Order of two Bloch levels at k = (1/2, 0, 1/2) in a rhombohedral lattice with space group R3̄m

A particle in the infinite continuum has H = −∇² + V, with

V = 0.4 C₁
C₁ = cos(x + z) + cos(y − z) + cos(x − y − z)

The coordinates are the phases bᵢ·r of the conventional cell's reciprocal basis, so ∇² = ∂x² + ∂x∂y + ∂y² + 0.25∂z², with energies in units of ħ²b₁²/2m. Reciprocal vectors G = (h, j, l) have integer entries with j + l − h divisible by 3, and |G|² = h² + hj + j² + 0.25l².

At Bloch vector k = (1/2, 0, 1/2), sector A is odd under (x, y, z) → (−x, −x + y, −z) and (−x, −y, −z). Sector B is even under (x, x − y, z) and (−x, −x + y, −z). Bound their lowest levels, E_A and E_B, and Δ = E_B − E_A.

Bounds are rounded outwards (lower ones down, upper ones up). Percentages and bounds on Δ come from the printed numbers.

Term by term, V ≥ v = −(0.4×3) = −1.2.

Sector A has symmetrized waves of kinetic energy 0.3125, 1.3125, 1.8125, …, of which eight are needed.

function | kinetic energy t | mean square
f₁ = sin(x/2 + z/2) | 0.3125 | 1/2
f₂ = cos(x/2 − y) sin(3z/2) | 1.3125 | 1/4
f₃ = sin(3x/2 − y − z/2) + sin(x/2 + y − z/2) | 1.8125 | 1
f₄ = sin(x/2 − 5z/2) | 1.8125 | 1/2
f₅ = sin(3x/2 + 3z/2) | 2.8125 | 1/2
f₆ = sin(3x/2 − y + 5z/2) + sin(x/2 + y + 5z/2) | 3.3125 | 1
f₇ = sin(3x/2 − 2y + z/2) − sin(x/2 − 2y − z/2) | 3.3125 | 1
f₈ = sin(3x/2 − 2y − 5z/2) − sin(x/2 − 2y + 5z/2) | 4.8125 | 1

C₁f₁ = −(1/2) f₁ + f₂ + (1/2) f₃ + (1/2) f₅
Vf₁ = −0.2 f₁ + 0.4 f₂ + 0.2 f₃ + 0.2 f₅
C₁f₂ = (1/2) f₁ − (1/4) f₃ − (1/2) f₄ + (1/4) f₆ + (1/4) f₇ − (1/4) f₈
Vf₂ = 0.2 f₁ − 0.1 f₃ − 0.2 f₄ + 0.1 f₆ + 0.1 f₇ − 0.1 f₈

So f₁ has energy θ = 0.3125 − 0.2 = 0.1125, and squared couplings (after normalization) w₂ = 0.4²/2 = 0.08, w₃ = 0.2²×2 = 0.08 and w₅ = 0.2² = 0.04. Orthogonal to f₁ and f₂, H ≥ t + v ≥ 1.8125 − 1.2 = 0.6125. So E = −0.125 is a lower bound if the Schur complement of H − E on f₁ and f₂ is nonnegative. Each other function lowers that by at most the product of its couplings over t + v − E, which leaves 1/2 × [[a, b], [b, c]], with
a = 0.2375 − 0.08/0.7375 − 0.04/1.7375 ≥ 0.106
c = 0.71875 − 0.06/0.7375 − 0.04/2.2375 − 0.02/3.7375 ≥ 0.6141
|b| = |0.2 + 0.04/0.7375| ≤ 0.2543
As a > 0 and ac ≥ b², E_A ≥ −0.125. From above, f₁ + u f₂ has energy (0.1125 + 0.4 u + 0.65625 u²)/(1 + 0.5 u²), and u = −0.32 gives E_A ≤ 0.050.

Sector B starts at t = 0.3125, 1.3125, 1.8125, …, of which eight are needed.

function | t | mean square
g₁ = cos(x/2 + z/2) | 0.3125 | 1/2
g₂ = cos(x/2 − y) cos(3z/2) | 1.3125 | 1/4
g₃ = cos(3x/2 − y − z/2) + cos(x/2 + y − z/2) | 1.8125 | 1
g₄ = cos(x/2 − 5z/2) | 1.8125 | 1/2
g₅ = cos(3x/2 + 3z/2) | 2.8125 | 1/2
g₆ = cos(3x/2 − y + 5z/2) + cos(x/2 + y + 5z/2) | 3.3125 | 1
g₇ = cos(3x/2 − 2y + z/2) + cos(x/2 − 2y − z/2) | 3.3125 | 1
g₈ = cos(3x/2 − 2y − 5z/2) + cos(x/2 − 2y + 5z/2) | 4.8125 | 1

C₁g₁ = (1/2) g₁ + g₂ + (1/2) g₃ + (1/2) g₅
Vg₁ = 0.2 g₁ + 0.4 g₂ + 0.2 g₃ + 0.2 g₅
C₁g₂ = (1/2) g₁ + (1/4) g₃ + (1/2) g₄ + (1/4) g₆ + (1/4) g₇ + (1/4) g₈
Vg₂ = 0.2 g₁ + 0.1 g₃ + 0.2 g₄ + 0.1 g₆ + 0.1 g₇ + 0.1 g₈

Here θ = 0.3125 + 0.2 = 0.5125, and w₂ = 0.4²/2 = 0.08, w₃ = 0.2²×2 = 0.08 and w₅ = 0.2² = 0.04. Keeping g₁ and g₂, with E = 0.242 below 1.8125 − 1.2:
a = 0.2705 − 0.08/0.3705 − 0.04/1.3705 ≥ 0.0253
c = 0.53525 − 0.06/0.3705 − 0.04/1.8705 − 0.02/3.3705 ≥ 0.3459
|b| = |0.2 − 0.04/0.3705| ≤ 0.0921
As a > 0 and ac ≥ b², E_B ≥ 0.242. From above, g₁ + u g₂ has energy (0.5125 + 0.4 u + 0.65625 u²)/(1 + 0.5 u²), and u = −0.45 gives E_B ≤ 0.423.

So far 0.192 ≤ Δ ≤ 0.548, which already puts A lower. Now let P project on a sector's n functions of least kinetic energy, listed above or not. Ritz's upper bound ignores the rest. Schur's lower bound keeps the couplings to them, but lowers V to −1.2 among them. Aronszajn's lowers W = V + 1.2 ≥ 0 to WP(PWP)⁻¹PW, and also bounds the second level, which Temple's inequality needs.

sector | n | Ritz (upper) | Schur | Aronszajn | Temple | (upper − best lower)/splitting | time
A | 1 | 0.12 | −0.24 | −0.18 | −0.99 | 76% | 5 ms
A | 4 | −0.009 | −0.040 | −0.038 | −0.058 | 7.4% | 4 ms
A | 9 | −0.0274 | −0.0294 | −0.0293 | −0.0336 | 0.48% | 5 ms
A | 21 | −0.028897 | −0.028940 | −0.028940 | −0.029142 | 0.011% | 7 ms
A | 50 | −0.02893446 | −0.02893449 | −0.02893449 | −0.02893467 | 7.6×10⁻⁶% | 11 ms
B | 1 | 0.52 | −0.07 | −0.01 | no bound | 135% | 3 ms
B | 4 | 0.387 | 0.349 | 0.350 | 0.309 | 9.4% | 3 ms
B | 9 | 0.3667 | 0.3643 | 0.3644 | 0.3564 | 0.58% | 4 ms
B | 21 | 0.364986 | 0.364927 | 0.364928 | 0.364499 | 0.015% | 6 ms
B | 50 | 0.36493571 | 0.36493568 | 0.36493568 | 0.36493530 | 7.6×10⁻⁶% | 9 ms

Hence 0.39387014 ≤ Δ ≤ 0.39387020, and A is lower. Among all the levels at this k (uncertified), E_A is band 1 and E_B is band 2.

First-order perturbation theory gives Δ = 0.4. Second order gives 0.1125 − 0.08/1 − 0.08/1.5 − 0.04/2.5 ≈ −0.03683 for A, which is provably too low, by about 2.0% of |Δ|. For B it gives 0.5125 − 0.08/1 − 0.08/1.5 − 0.04/2.5 ≈ 0.36317, which is provably too low, by about 0.45% of |Δ|.

Against E_A ≈ −0.028934, at n = 9 the Ritz value, −0.027430, is 0.001504 too high and the Schur bound, −0.029322, is 0.000388 too low. The omitted part of the state has mean kinetic energy 5.0 and mean potential −0.3 (uncertified), where the bound assumes −1.2. Giving every omitted function the least of their kinetic energies, 4.8125, makes the Schur bound −0.029445, which multiplies its error by 1.3.